Onsager's bound for 30 line charges in a round harmonic trap

30 classical line charges (or point vortices) move in a plane, each of charge q = 1. A pair at distance r has the energy −qq′ ln r, and the trap gives each particle ρ²/2, where ρ is its distance from the centre. Enclose the lowest energy E₀.

Bounds are rounded outwards (lower ones down, upper ones up). Gaps come from the printed bounds.

Onsager's idea is to smear each charge over a disc of radius a. By Newton's theorem that can only lower the repulsions, and it adds the self-energy q²(1/8 − ½ ln a). The result is a charged fluid, whose energy is convex in its density, so it can't lie below the fluid's equilibrium.

The fluid. A layer that encloses the charge y balances at ρ² = y, and adds (y/2)(1 − ln y) per unit charge, whose integral is y²(3/8 − ¼ ln y). Here y runs from 0 to 30, so ρ runs from 0 to 5.4772 and the energy is −427.7694.

Smearing also raises a particle's trap energy by (1/4)qa². The two costs are least at a² = q, when the disc has the fluid's density, and then total q²(3/8 − ½ ln a). So a = 1, and with the unrounded a each particle costs 0.375. Subtracting 11.2500 gives E₀ ≥ −439.020.

The best of 300 numerical descents gives −439.020 ≤ E₀ ≤ −438.862. Its particles lie at these ρ:
fluid | crystal | 2a | median distance to the nearest particle
0.00–5.48 | 4 at 1.22–1.26, 10 at 2.80–3.03, 16 at 4.59–4.72 | 2.00 | 1.75

Overlapping discs account for 13.0% of the gap (uncertified, from unrounded values): 54 pairs within 2.00, the closest at 1.70. The rest is the smeared crystal's energy above the fluid's. Relative to Σq² = 30, the gap is 0.53%. Other shapes, each at its best size, do no better:
smearing | lower bound | gap
hollow rings | −440.47 | 5.4%
Gaussian clouds | −439.599 | 2.5%